The three lowest ¹Pᵉ levels of Li⁺, with all forces screened at κ = 0.01

Two electrons move in continuous space around a fixed nucleus of charge 3. In atomic units,
H = p₁²/2 + p₂²/2 − 3exp(−0.01r₁)/r₁ − 3exp(−0.01r₂)/r₂ + exp(−0.01r₁₂)/r₁₂.
The ¹Pᵉ sector has L = 1, even parity and symmetry in the positions of 1 and 2. It has no s orbitals, so its continuum starts at E∞, the screened 2p energy of Li²⁺. Enclose its lowest levels E₁ ≤ E₂ ≤ E₃, relative to the binding energies Bₖ = E∞ − Eₖ, taking the bound on E₄ from a homotopy.

Bounds and the final ranges are rounded outwards (lower ends down, upper ends up), but Ritz values along the path to the nearest. Gaps, shortfalls and margins come from the printed numbers, unless stated otherwise.

The start. Dropping exp(−0.01r₁₂)/r₁₂ leaves H(0), two electrons in −3exp(−0.01r)/r. Counting nodes in interval arithmetic gives −1.0952483593 ≤ E∞ ≤ −1.0952483591. Every other orbital with l ≥ 1 lies above −0.48, and twice that exceeds E∞, so below E∞ one electron stays in 2p. Screening raises a level by between 0 and 0.03:
orbital | Coulomb | screened ≥ | Coulomb + 0.03
3p | −0.50000 | −0.47062 | −0.47000
4p | −0.28125 | −0.25237 | −0.25125
5p | −0.18000 | −0.15176 | −0.15000
6p | −0.12500 | −0.09750 | −0.09500
7p | −0.09184 | −0.06519 | −0.06184
8p | −0.07031 | −0.04460 | −0.04031
9p | −0.05556 | −0.03086 | −0.02556
10p | −0.04500 | −0.02139 | −0.01500
11p | −0.03719 | −0.01473 | −0.00719
12p | −0.03125 | −0.00998 | −0.00125
Adding E∞, the lowest ¹Pᵉ levels of H(0) are at least −1.56587 (2p3p), −1.34762 (2p4p), −1.24701 (2p5p), −1.19275 (2p6p), −1.16044 (2p7p), −1.13985 (2p8p), −1.12611 (2p9p), −1.11664 (2p10p), −1.10998 (2p11p) and −1.10523 (2p12p).

The homotopy. H(t) = H(0) + t exp(−0.01r₁₂)/r₁₂ increases with t, so a lower bound on a level holds for all later t. Each step picks a t at which level j is still under the known bound ρ on level j + 1, and bounds level j by Temple's inequality, Eⱼ ≥ ⟨H⟩ − σ²/(ρ − ⟨H⟩), for a function of 111 terms with variance σ². It starts from H(0)'s level 8, and rounds each bound down:
t | known | ⟨H(t)⟩ | σ² | new
0.41 | E₈ ≥ −1.11664 | −1.116771 | 2.89e-8 | E₇ ≥ −1.117
0.79 | E₇ ≥ −1.117 | −1.117254 | 6.45e-8 | E₆ ≥ −1.11751
1 | E₆ ≥ −1.11751 | −1.122356 | 9.32e-8 | E₅ ≥ −1.12238
1 | E₅ ≥ −1.12238 | −1.137415 | 1.43e-5 | E₄ ≥ −1.13837
So the index falls from 8 to 4, and that level's Ritz value at t = 1 is −1.13836.

The lowest Ritz values along the path, in the homotopy's space of 111 terms:
t | E₁ | E₂ | E₃ | E₄ | E₅
0 | −1.56586 | −1.34762 | −1.24700 | −1.19274 | −1.16043
0.25 | −1.50870 | −1.31274 | −1.22440 | −1.17731 | −1.14948
0.5 | −1.45398 | −1.27998 | −1.20340 | −1.16308 | −1.13948
0.75 | −1.40177 | −1.24938 | −1.18402 | −1.15009 | −1.13043
1 | −1.35215 | −1.22099 | −1.16631 | −1.13836 | −1.12236

Temple and Lehmann. Take the bound on E₄ as ρ = −1.13837. No level lies between E₃ and ρ, so (H − E₃)(H + 1.13837) ≥ 0. Any ψ with ⟨H⟩ < −1.13837 and variance σ² then gives E₃ ≥ ⟨H⟩ − σ²/(−1.13837 − ⟨H⟩). Temple's bound uses the third Rayleigh–Ritz function, and Lehmann's the function that maximizes the right-hand side, among
ψ = AP(Ω) exp(−1.5r₁ − 0.31r₂) + AP(Ω − 2) exp(−2.2r₁ − 2.2r₂) + (1 ↔ 2),
where wⱼ = xⱼ + iyⱼ, A = w₁z₂ − z₁w₂, and each P(n) is any polynomial of degree n in r₁, r₂, r₁₂ (absent for n < 0). The table gives the Ritz upper bound, that function's variance, the two lower bounds, and the gap from Lehmann to Ritz.
Ω | terms | Ritz | σ² | Temple | Lehmann | gap/B₃ | seconds
1 | 4 | −0.465 | 0.156 | – | – | – | 0.1
2 | 10 | −1.16237 | 0.002316 | −1.259 | −1.197 | 0.49 | 0.1
3 | 21 | −1.16427 | 0.00396 | −1.32 | −1.1671 | 0.040 | 0.4
4 | 38 | −1.16556 | 0.00176 | −1.231 | −1.16651 | 0.013 | 0.9
5 | 63 | −1.16617 | 4.21e-4 | −1.182 | −1.16635 | 0.0025 | 2
6 | 97 | −1.166294 | 6.23e-5 | −1.1686 | −1.166333 | 5.5e-4 | 4
7 | 142 | −1.166308 | 6.82e-6 | −1.16656 | −1.166322 | 2.0e-4 | 6
8 | 199 | −1.1663094 | 6.36e-7 | −1.166333 | −1.1663118 | 3.4e-5 | 10
Up to Ω = 1 the Ritz value exceeds −1.13837, so no lower bound is given. At Ω = 3, by the unrounded values, Lehmann gives up about 0.0079 in ⟨H⟩ to cut σ² from 0.00396 to 1.92e-4. Interval arithmetic certifies −1.1663118 ≤ E₃ ≤ −1.1663094, and the upper bound gives the scale B₃ ≈ 0.07106.

A certificate of 10 terms:
ψ = (1 + 0.11r₁₂ − 0.023r₂r₁₂ − 0.0077r₂³ + 0.00053r₂r₁₂² − 0.000067r₁r₁₂² + 0.00059r₂⁴ − 0.0000042r₁r₂³ + 0.0000076r₁r₂r₁₂²) A exp(−1.5r₁ − 0.31r₂) + (−2r₂²) A exp(−2.2r₁ − 2.2r₂) + (1 ↔ 2)
has ⟨H⟩ ≈ −1.151589 and σ² ≈ 1.9964e-4. Subtracting 1.9964e-4/0.013219 gives E₃ ≥ −1.16670, which is 0.0055 B₃ short of the upper bound. Refitting without each term in turn, with unrounded coefficients, multiplies the shortfall by 15, 2.1, 2.1, 27, 1.9, 1.0, 71, 1.0, 1.0, 2.0.

What mattered for E₃. With the space at Ω = 6 restricted in one way at a time, the unrounded bounds lie this far from the unrounded Ritz value at Ω = 8, in units of B₃:
restriction | terms | Ritz above | Lehmann below
full space | 97 | 2.1e-4 | 3.3e-4
without exp(−2.2r₁ − 2.2r₂) | 84 | 0.0014 | 6.2e-4
no r₁₂ in P | 34 | 0.0023 | 0.0040
even powers of r₁₂ in P | 58 | 6.9e-4 | 4.1e-4
P linear in r₁₂ | 59 | 2.2e-4 | 3.4e-4
P quadratic in r₁₂ | 76 | 2.1e-4 | 3.3e-4

Level 2. The lower bound on E₃, rounded down, now serves as ρ = −1.1664, with
ψ = AP(Ω) exp(−1.5r₁ − 0.65r₂) + AP(Ω − 2) exp(−2.2r₁ − 2.2r₂) + (1 ↔ 2).
Ω | terms | Ritz | σ² | Temple | Lehmann | gap/B₂ | seconds
1 | 4 | −1.12 | 0.0844 | – | – | – | 0.1
2 | 10 | −1.217 | 0.00209 | −1.259 | −1.231 | 0.11 | 0.2
3 | 21 | −1.22083 | 1.70e-4 | −1.2240 | −1.22115 | 0.0025 | 0.5
4 | 38 | −1.220986 | 1.28e-5 | −1.22123 | −1.221004 | 1.4e-4 | 0.9
5 | 63 | −1.2209919 | 1.93e-7 | −1.2209955 | −1.2209933 | 1.1e-5 | 2
6 | 97 | −1.220991979 | 4.22e-8 | −1.22099276 | −1.22099223 | 2.0e-6 | 3
Up to Ω = 1 the Ritz value exceeds −1.1664, so no lower bound is given. At Ω = 2, by the unrounded values, Lehmann gives up about 0.0015 in ⟨H⟩ to cut σ² from 0.00209 to 7.00e-4. So −1.22099223 ≤ E₂ ≤ −1.220991979, and the upper bound gives the scale B₂ ≈ 0.1257.

A certificate of 9 terms:
ψ = (1 − 0.83r₂ − 0.11r₁₂ + 0.087r₂² + 0.0089r₁r₂ − 0.012r₁r₁₂ + 0.0094r₁₂² + 0.00095r₂⁴ + 0.000043r₁r₂²r₁₂) A exp(−1.5r₁ − 0.65r₂) + (1 ↔ 2)
has ⟨H⟩ ≈ −1.22088 and σ² ≈ 8.14e-5. Subtracting 8.14e-5/0.05448 gives E₂ ≥ −1.2224, which is 0.011 B₂ short of the upper bound. Refitted without each term in turn, the shortfall grows by factors of 2.9, 3.9, 4.8, 2.2, 1.2, 1.2, 3.1, 7.3, 1.1.

Where the slack in E₂ is. By quadrature, each range of the larger distance holds these shares of the Ritz function's probability and variance:
max(r₁, r₂) | probability at Ω = 5 | σ² at Ω = 2 | σ² at Ω = 5
below 0.7 | < 0.1% | 1.2% | 20.6%
0.7 to 3 | 2.9% | 50.1% | 50.3%
3 to 10 | 43.4% | 39.6% | 20.4%
10 to 30 | 53.7% | 9.1% | 8.7%
above 30 | < 0.1% | < 0.1% | < 0.1%

Level 1. The lower bound on E₂, rounded down, now serves as ρ = −1.221, with
ψ = AP(Ω) exp(−1.5r₁ − 0.87r₂) + AP(Ω − 2) exp(−2.2r₁ − 2.2r₂) + (1 ↔ 2).
Ω | terms | Ritz | σ² | Temple | Lehmann | gap/B₁ | seconds
0 | 1 | −1.277 | 0.0728 | −2.6 | −2.6 | 5.1 | 0.07
1 | 4 | −1.3504 | 0.00181 | −1.365 | −1.3561 | 0.022 | 0.09
2 | 10 | −1.352115 | 4.71e-5 | −1.35248 | −1.352210 | 3.7e-4 | 0.2
3 | 21 | −1.3521449 | 3.11e-6 | −1.352169 | −1.3521507 | 2.3e-5 | 0.5
4 | 38 | −1.35214573 | 1.47e-7 | −1.3521469 | −1.35214643 | 2.7e-6 | 0.9
So −1.35214643 ≤ E₁ ≤ −1.35214573, and the upper bound gives the scale B₁ ≈ 0.2569.

A certificate of 8 terms:
ψ = (r₂ + 0.86r₁ + 0.41r₂² − 0.37r₁r₂ + 0.28r₂r₁₂ + 0.26r₁r₁₂ − 0.055r₁₂² − 0.014r₂²r₁₂) A exp(−1.5r₁ − 0.87r₂) + (1 ↔ 2)
has ⟨H⟩ ≈ −1.351798 and σ² ≈ 6.32e-5. Subtracting 6.32e-5/0.130798 gives E₁ ≥ −1.35229, which is 5.6e-4 B₁ short of the upper bound. Refitted without each term in turn, the shortfall grows by factors of 15, 6.6, 34, 11, 14, 8.2, 2.3, 1.9.

Uncertified moments of three trial functions for E₁, where a cusp is the mean logarithmic slope of ψ/A at contact:
function | Ritz, Ω = 2 | Lehmann, Ω = 2 | Ritz, Ω = 4
⟨r₁⟩ = ⟨r₂⟩ | 3.398 | 3.357 | 3.407
⟨r₁₂⟩ | 5.506 | 5.432 | 5.523
⟨1/r₁₂⟩ | 0.2032 | 0.2057 | 0.2029
cusp in r₁ (Kato's value: −1.5) | −1.495 | −1.498 | −1.500

What the starting level buys:
start at t = 0 | steps in t | E₄ ≥ | margin over E₃'s upper bound, in B₃
E₄ ≥ −1.19275 | none | −1.19275 | too low
E₅ ≥ −1.16044 | 0.54 | −1.16121 | 0.072
E₆ ≥ −1.13985 | 0.485, 0.945 | −1.14124 | 0.35
E₇ ≥ −1.12611 | 0.44, 0.855, 1 | −1.13838 | 0.39
E₈ ≥ −1.11664 | 0.41, 0.79, 1, 1 | −1.13837 | 0.39
E₉ ≥ −1.10998 | 0.38, 0.74, 1, 1, 1 | −1.13837 | 0.39
E₁₀ ≥ −1.10523 | 0.365, 0.7, 1, 1, 1, 1 | −1.13837 | 0.39

What follows. One unit of energy is about 27.211 eV, and the approximate values come from the lower ends. The last 2 columns show how far each lower bound falls short of the best upper one, divided by that level's scale.
k | Bₖ | ≈ Bₖ in eV | H(0) | Lehmann
1 | 0.25689737 to 0.25689808 | 6.99 | 0.83 | 2.7e-6
2 | 0.125743619 to 0.125743871 | 3.42 | 1.0 | 2.0e-6
3 | 0.0710610 to 0.0710635 | 1.93 | 1.1 | 3.4e-5
The fourth ¹Pᵉ level is bound by at most 0.044.